Euler–Rayleigh sums for a confined well in three dimensions

(a) A particle in three dimensions is kept in r < 1, with ψ = 0 at r = 1. It has H = p² − λv, with ħ = 1 and v = 4 − r². Enclose the coupling λ₁ above which it has a negative level. Also bound the next such coupling λ₂ with the same symmetry.
(b) Enclose the coupling λ₁ above which it has a negative level with angular momentum ℓ = 1. The rest is as in (a).

Bounds are rounded outwards (lower ones down, upper ones up). Gaps and percentages come from the rounded numbers as printed.

(a) The lowest state f is radial. Here ∇²f = f″ + 2f′/r, with weight r². The wall sets f(1) = 0. The regular solution of −∇²f = λvf is Σ(−λ)ᵏfₖ, with f₀ = 1, and each rⁿ in vfₖ puts rⁿ⁺²/((n + 2)(n + 3)) into fₖ₊₁. With cₖ = fₖ(1), Σ(−λ)ᵏcₖ is entire of order ½ and equals Π(1 − λ/λⱼ). Newton's identities give sₖ = Σλⱼ⁻ᵏ, and sₖ^(−1/k) < λ₁ < sₖ₋₁/sₖ.

Order 1:
  f₁ = 2r²/3 − r⁴/20
  c₁ = 2/3 − 1/20 = 37/60
  s₁ = c₁ = 37/60
so λ₁ ≥ 1.62.

Order 2:
  f₂ = 2r⁴/15 − 13r⁶/630 + r⁸/1440
  c₂ = 2/15 − 13/630 + 1/1440 = 127/1120
  s₂ = c₁s₁ − 2c₂ = 1369/3600 − 127/560 = 967/6300
so λ₁ ≥ 2.55 and λ₁ ≤ 4.02.

Order 3:
  f₃ = 4r⁶/315 − 17r⁸/5670 + 59r¹⁰/277200 − r¹²/224640
  c₃ = 4/315 − 17/5670 + 59/277200 − 1/224640 = 367267/37065600
  s₃ = c₁s₂ − c₂s₁ + 3c₃ = 35779/378000 − 4699/67200 + 367267/12355200 = 13627/250250
so λ₁ ≥ 2.638 and λ₁ ≤ 2.819.

So 2.638 ≤ λ₁ ≤ 2.819, a gap of 6.8% of λ₁ itself. Numerically (uncertified) λ₁ ≈ 2.6529. On the same scale the lower bounds 1.620, 2.550 and 2.638 miss it by 39%, 3.9% and 0.56%, and the upper bounds 4.020 and 2.819 by 52% and 6.3%.

Removing the first term from s₂, which works best, gives λ₂ ≥ (967/6300 − 1/2.819²)^(−1/2) ≥ 6, against about 10.7 (uncertified).

(b) Writing ψ = rYf(r), with Y a spherical harmonic, makes f a radial function in 5 dimensions, with ∇²f = f″ + 4f′/r and weight r⁴. The regular solution of −∇²f = λvf is Σ(−λ)ᵏfₖ, with f₀ = 1, and each rⁿ in vfₖ puts rⁿ⁺²/((n + 2)(n + 5)) into fₖ₊₁.

Order 1:
  f₁ = 2r²/5 − r⁴/28
  c₁ = 2/5 − 1/28 = 51/140
  s₁ = c₁ = 51/140
so λ₁ ≥ 2.74.

Order 2:
  f₂ = 2r⁴/35 − 19r⁶/1890 + r⁸/2464
  c₂ = 2/35 − 19/1890 + 1/2464 = 2257/47520
  s₂ = c₁s₁ − 2c₂ = 2601/19600 − 2257/23760 = 54883/1455300
so λ₁ ≥ 5.14 and λ₁ ≤ 9.66.

Order 3:
  f₃ = 4r⁶/945 − 23r⁸/20790 + 971r¹⁰/10810800 − r¹²/443520
  c₃ = 4/945 − 23/20790 + 971/10810800 − 1/443520 = 277973/86486400
  s₃ = c₁s₂ − c₂s₁ + 3c₃ = 933011/67914000 − 38369/2217600 + 277973/28828800 = 670801/110360250
so λ₁ ≥ 5.479 and λ₁ ≤ 6.205.

So 5.479 ≤ λ₁ ≤ 6.205, a gap of 13% of λ₁ itself. Numerically (uncertified) λ₁ ≈ 5.5623. On the same scale the lower bounds 2.740, 5.140 and 5.479 miss it by 51%, 7.6% and 1.5%, and the upper bounds 9.660 and 6.205 by 74% and 12%.

Removing the first term from s₂, which works best, gives λ₂ ≥ (54883/1455300 − 1/6.205²)^(−1/2) ≥ 9.2, against about 16.3 (uncertified).